Ising model on the triangular lattice, with J₁, J₂, J₃, J₄ and h

The infinite triangular lattice consists of the integer points (x, y), with metric R² = x² + xy + y². Each site has a spin σ = ±1, and H = Σ J σᵢσⱼ − Σ h σᵢ, counting each pair once, with couplings labelled by symmetry class.

class | R² | example | pairs per site
1 | 1 | (0,0) to (1,0) | 3
2 | 3 | (0,0) to (1,1) | 3
3 | 4 | (0,0) to (2,0) | 3
4 | 7 | (0,0) to (2,1) | 6

Bound the ground-state energy per site, E₀, for (J₁, J₂, J₃, J₄, h) = (4, 1, 1, −1, 24), (10, 5, 1, −2, 21), (4, 4, 2, 1, 9) and (3, 1, 1, 1, 1).

With spatial averages M = ⟨σ⟩ and C = ⟨σᵢσⱼ⟩, the energy per site is E = 3J₁C₁ + 3J₂C₂ + 3J₃C₃ + 6J₄C₄ − hM. An inequality that holds in every state of a small cluster can be averaged over all the cluster's symmetry images. That makes it a linear constraint on these moments in any configuration, periodic or not. Below, a, b, c, … are the values on a cluster's sites, in order, and brackets give the classes of their pairs. Each step adds a constraint that the last optimum violates, and minimizes E again. The steps were picked from a wider search, with the final certificate known.

For (4, 1, 1, −1, 24), E = −24M + 12C₁ + 3C₂ + 3C₃ − 6C₄. Term by term, E ≥ −48 at the moments (M, C₁, C₂, C₃, C₄) = (1, −1, −1, −1, 1).
On the pair a (0,0), b (1,0) [in class 1], L₁ = ⟨(1−a)(1−b)⟩ = 1 − 2M + C₁ ≥ 0. It was −2 at the last optimum; now linear programming gives E ≥ −24 at (1, 1, −1, −1, 1).
On (0,0), (2,0) [in class 3], L₂ = ⟨(1−a)(1−b)⟩ = 1 − 2M + C₃ ≥ 0. It was −2, but (0, −1, −1, −1, 1) still reaches −24.
On the triangle a (0,0), b (2,1), c (1,2) [bc in class 1; ab, ac in 4], ⟨(b+c−a)²⟩ = 3 + 2C₁ − 4C₄ ≥ 1, as the sum is odd, so L₃ = 1 + C₁ − 2C₄ ≥ 0. It was −2; now E ≥ −18 at (1, 1, −1, 1, 1).
On (0,0), (1,1) [in class 2], L₄ = ⟨(1−a)(1−b)⟩ = 1 − 2M + C₂ ≥ 0. It was −2, but (0, −1, −1, −1, 0) still reaches −18.
On (0,0), (1,0), (0,1) [all pairs in class 1], (a+b+c)² ≥ 1 gives L₅ = 1 + 3C₁ ≥ 0. It was −2; now E ≥ −16 at (1/3, −1/3, −1/3, −1/3, 1/3).
On the rhombus a (0,0), b (1,0), c (0,1), d (1,1) [ab, ac, bc, bd, cd in 1; ad in 2], ⟨(a+b+c+d−1)²⟩ = 5 − 8M + 10C₁ + 2C₂ ≥ 1, so L₆ = 2 − 4M + 5C₁ + C₂ ≥ 0. It was −4/3; now E ≥ −15 at (1/2, 0, 0, 0, 1/2).
On a (0,0), b (1,0), c (2,0), d (0,1), e (1,1) [ab, ad, bc, bd, be, ce, de in 1; ae, cd in 2; ac in 3], ⟨(a+b+c+d+e−2)²⟩ = 9 − 20M + 14C₁ + 4C₂ + 2C₃ ≥ 1, so L₇ = 4 − 10M + 7C₁ + 2C₂ + C₃ ≥ 0. It was −1; now E ≥ −72/5 at (3/5, 1/5, 1/5, 1/5, 3/5).
On the centred hexagon a (1,0), b (2,0), c (0,1), d (1,1), e (2,1), f (0,2), g (1,2) [ab, ac, ad, bd, be, cd, cf, de, df, dg, eg, fg in 1; ae, af, bc, bg, cg, ef in 2; ag, bf, ce in 3], ⟨(a+b+c+d+e+f+g−4)²⟩ = 23 − 56M + 24C₁ + 12C₂ + 6C₃ ≥ 1, so L₈ = 11 − 28M + 12C₁ + 6C₂ + 3C₃ ≥ 0. It was −8/5; now E ≥ −96/7 at (5/7, 3/7, 3/7, 3/7, 5/7).
The certificate is E + 96/7 = (27/7)L₁ + (12/7)L₂ + 3L₃ + (3/7)L₄ + (3/7)L₈, in which no term is negative. From above, a search of periodic cells suggests σ = −1 only where 2x − y ≡ 0 mod 7 (7-site √7×√7 cell). Per cell 6 of 21, 6 of 21, 6 of 21 and 6 of 42 pairs are antiparallel, which matches the optimum, so E₀ = −96/7.
Relative to the ordering energy (a uniformly random configuration’s energy minus this one’s), 96/7, the gap went 250%, 75%, 75%, 31%, 31%, 17%, 9.4%, 5.0%, 0, and dropping one constraint reopens it to 9.4% (L₁), 19% (L₂), 20% (L₃), 2.1% (L₄) or 5.0% (L₈). For general couplings the multipliers are (6h − 15J₁ − 36J₂ − 36J₃ − 15J₄)/7 on L₁, (24J₃ + 3h − 18J₁ − 18J₂ − 18J₄)/14 on L₂, −3J₄ on L₃, (3J₂ + 3h − 18J₁ − 18J₃ − 18J₄)/7 on L₄ and (6J₁ + 6J₂ + 6J₃ + 6J₄ − h)/14 on L₈. Varying h alone, the proof holds for 23 ≤ h ≤ 30. Above 30 the structure is beaten by σ = +1 everywhere, with moments (1, 1, 1, 1, 1).

For (10, 5, 1, −2, 21), E = −21M + 30C₁ + 15C₂ + 3C₃ − 12C₄. With L₁ to L₈, E ≥ −315/11 at (−1/11, −3/11, −1, −1, 4/11).
On a (0,0), b (1,0), c (2,0), d (0,1), e (1,1), f (0,2) [ab, ad, bc, bd, be, ce, de, df, ef in 1; ae, bf, cd in 2; ac, af, cf in 3], ⟨(a+b+c+d+e+f−1)²⟩ = 7 − 12M + 18C₁ + 6C₂ + 6C₃ ≥ 1, so L₉ = 1 − 2M + 3C₁ + C₂ + C₃ ≥ 0. It was −18/11; now E ≥ −24 at (0, −1/5, −1, 3/5, 2/5).
On (1,0), (3,1), (0,2) [ac in 2; ab, bc in 4], (a−b+c)² ≥ 1 gives L₁₀ = 1 + C₂ − 2C₄ ≥ 0. It was −4/5; now E ≥ −39/2 at (−1/6, −1/3, −1, 2/3, 0).
On a (1,0), b (3,0), c (0,1), d (0,2), e (2,2) [ac, cd in 1; ad, be in 2; ab, de in 3; ae, bc, bd, ce in 4], ⟨(a−b+c+d−e)²⟩ = 5 + 4C₁ + 4C₂ − 4C₃ − 8C₄ ≥ 1, so L₁₁ = 1 + C₁ + C₂ − C₃ − 2C₄ ≥ 0. It was −1; now E ≥ −255/16 at (5/16, 0, −3/8, 0, 5/16).
On the sites of L₈, ⟨(a+b+c+d+e+f+g−2)²⟩ = 11 − 28M + 24C₁ + 12C₂ + 6C₃ ≥ 1, so L₁₂ = 5 − 14M + 12C₁ + 6C₂ + 3C₃ ≥ 0. It was −13/8; now E ≥ −15 at (1/7, −1/7, −1/7, −1/7, 3/7).
The certificate is E + 15 = (3/4)L₃ + (21/4)L₉ + (3/4)L₁₀ + (9/2)L₁₁ + (3/4)L₁₂. Take σ = −1 only where 2x − y ≡ 0, 1, 3 mod 7 (7-site √7×√7 cell). Per cell 12 of 21, 12 of 21, 12 of 21 and 12 of 42 pairs are antiparallel, which matches the optimum, so E₀ = −15.
Relative to the ordering energy, 15, the gap went 91%, 60%, 30%, 6.3%, 0, and dropping one constraint reopens it to 3.0% (L₃), 13% (L₉), 6.7% (L₁₀), 26% (L₁₁) or 6.3% (L₁₂). As C₂ = −1/7 − (13/14)L₃ + (1/2)L₉ + (9/14)L₁₀ + (2/7)L₁₁ − (1/14)L₁₂, any configuration within ε of E₀ has −1/7 − (26/21)ε ≤ C₂ ≤ −1/7 + (6/7)ε.

For (4, 4, 2, 1, 9), E = −9M + 12C₁ + 12C₂ + 6C₃ + 6C₄. With L₁ to L₁₂, E ≥ −20 at (0, 1/3, −1, −1, −1).
On (2,0), (0,1), (1,2) [all pairs in class 2], (a+b+c)² ≥ 1 gives L₁₃ = 1 + 3C₂ ≥ 0. It was −2; now E ≥ −44/3 at (0, 1/9, −1/3, −1, −1).
On the regular hexagon a (1,0), b (2,0), c (0,1), d (2,1), e (0,2), f (1,2) [ab, ac, bd, ce, df, ef in 1; ad, ae, bc, bf, cf, de in 2; af, be, cd in 3], ⟨(a+b+c+d+e+f−1)²⟩ = 7 − 12M + 12C₁ + 12C₂ + 6C₃ ≥ 1, so L₁₄ = 1 − 2M + 2C₁ + 2C₂ + C₃ ≥ 0. It was −4/9; now E ≥ −14 at (−2/3, −1/3, −1/3, −1, −1).
On a (2,−1), b (0,0), c (1,0), d (2,0), e (−1,1), f (0,1), g (0,2), k (1,2) [ac, ad, bc, be, bf, cd, cf, ef, fg, gk in 1; ab, ce, cg, df, dk, eg, fk in 2; af, bd, bg, ck, dg in 3; ae, ag, ak, bk, de, ek in 4], ⟨(a+b+c+d+e+f+g+k−1)²⟩ = 9 − 16M + 20C₁ + 14C₂ + 10C₃ + 12C₄ ≥ 1, so L₁₅ = 4 − 8M + 10C₁ + 7C₂ + 5C₃ + 6C₄ ≥ 0. It was −22/3; now E ≥ −20/3 at (−2/3, −1/3, −1/3, −1, 2/9).
On a (2,−1), b (0,0), c (1,0), d (2,0), e (0,1), f (2,1), g (0,2), k (1,2) [ac, ad, bc, be, cd, ce, df, eg, fk, gk in 1; ab, cf, cg, de, dk, ek, fg in 2; ae, af, bd, bg, ck, dg, ef in 3; ag, ak, bf, bk in 4], ⟨(a+b+c+d+e+f+g+k−1)²⟩ = 9 − 16M + 20C₁ + 14C₂ + 14C₃ + 8C₄ ≥ 1, so L₁₆ = 4 − 8M + 10C₁ + 7C₂ + 7C₃ + 4C₄ ≥ 0. It was −22/9; now E ≥ −43/7 at (−1/7, −1/3, −1/3, 1/21, 1/21).
On a (2,−1), b (0,0), c (1,0), d (2,0), e (−1,1), f (0,1), g (1,1), k (0,2), l (1,2) [ac, ad, bc, be, bf, cd, cf, cg, dg, ef, fg, fk, gk, gl, kl in 1; ab, ag, bg, ce, ck, df, dl, ek, fl in 2; af, bd, bk, cl, dk, eg in 3; ae, ak, al, bl, de, el in 4], ⟨(a+b+c+d+e+f+g+k+l)²⟩ = 9 + 30C₁ + 18C₂ + 12C₃ + 12C₄ ≥ 1, so L₁₇ = 4 + 15C₁ + 9C₂ + 6C₃ + 6C₄ ≥ 0. It was −24/7; now E ≥ −53/9 at (1/9, −1/27, −1/3, −1/27, −1/27).
The certificate is E + 53/9 = (59/54)L₁₃ + (13/18)L₁₄ + (8/9)L₁₅ + (1/18)L₁₆ + (2/27)L₁₇. Take σ = −1 only at (0,0), (2,0), (2,1), (0,2), with periods (3,0), (0,3) (9-site 3×3 cell). Per cell 14 of 27, 18 of 27, 14 of 27 and 28 of 54 pairs are antiparallel, which matches the optimum, so E₀ = −53/9.
Relative to the ordering energy, 53/9, the gap went 240%, 149%, 138%, 13%, 4.3%, 0, and dropping one constraint reopens it to 37% (L₁₃), 1.2% (L₁₄), 42% (L₁₅), 1.9% (L₁₆) or 4.3% (L₁₇). The simpler choice of σ = −1 only where y ≡ 0 mod 2 (2-site cell) has moments (0, −1/3, −1/3, 1, −1/3), so the certificate's nonzero terms are L₁₄ = 2/3, L₁₅ = 4/3 and L₁₆ = 4, and it lies (13/18)·(2/3) + (8/9)·(4/3) + (1/18)·4 = 17/9 above the lower bound.

For (3, 1, 1, 1, 1), E = −M + 9C₁ + 3C₂ + 3C₃ + 6C₄. With L₁ to L₁₇, E ≥ −7 at (0, −1/3, 1, −1/3, −1).
On (3,0), (0,1), (1,3) [all pairs in class 4], (a+b+c)² ≥ 1 gives L₁₈ = 1 + 3C₄ ≥ 0. It was −2; now E ≥ −59/12 at (−1/12, −1/3, 1, −1, −1/3).
On (0,0), (2,0), (0,2) [all pairs in class 3], (a+b+c)² ≥ 1 gives L₁₉ = 1 + 3C₃ ≥ 0. It was −2; now E ≥ −40/9 at (1/9, −1/3, 5/9, −1/3, −1/3).
The certificate is E + 40/9 = (101/72)L₅ + (1/8)L₁₅ + (17/72)L₁₇ + (23/18)L₁₈ + (23/72)L₁₉. Take σ = −1 only at (0,0), (2,0), (0,1), (1,2), with periods (3,0), (0,3) (9-site 3×3 cell). Per cell 18 of 27, 6 of 27, 18 of 27 and 36 of 54 pairs are antiparallel, which matches the optimum, so E₀ = −40/9.
Relative to the ordering energy, 40/9, the gap went 58%, 11%, 0, and dropping one constraint reopens it to 24% (L₅), 43% (L₁₇), 58% (L₁₈) or 11% (L₁₉). Dropping just L₁₅ costs nothing. The simpler choice of σ = −1 only where x − y ≡ 0 mod 3 (3-site √3×√3 cell) has moments (1/3, −1/3, 1, −1/3, −1/3), so the certificate's nonzero terms are L₁₅ = 4/3 and L₁₇ = 4, and it lies (1/8)·(4/3) + (17/72)·4 = 10/9 above the lower bound.

The searches whose results were kept took 1 s.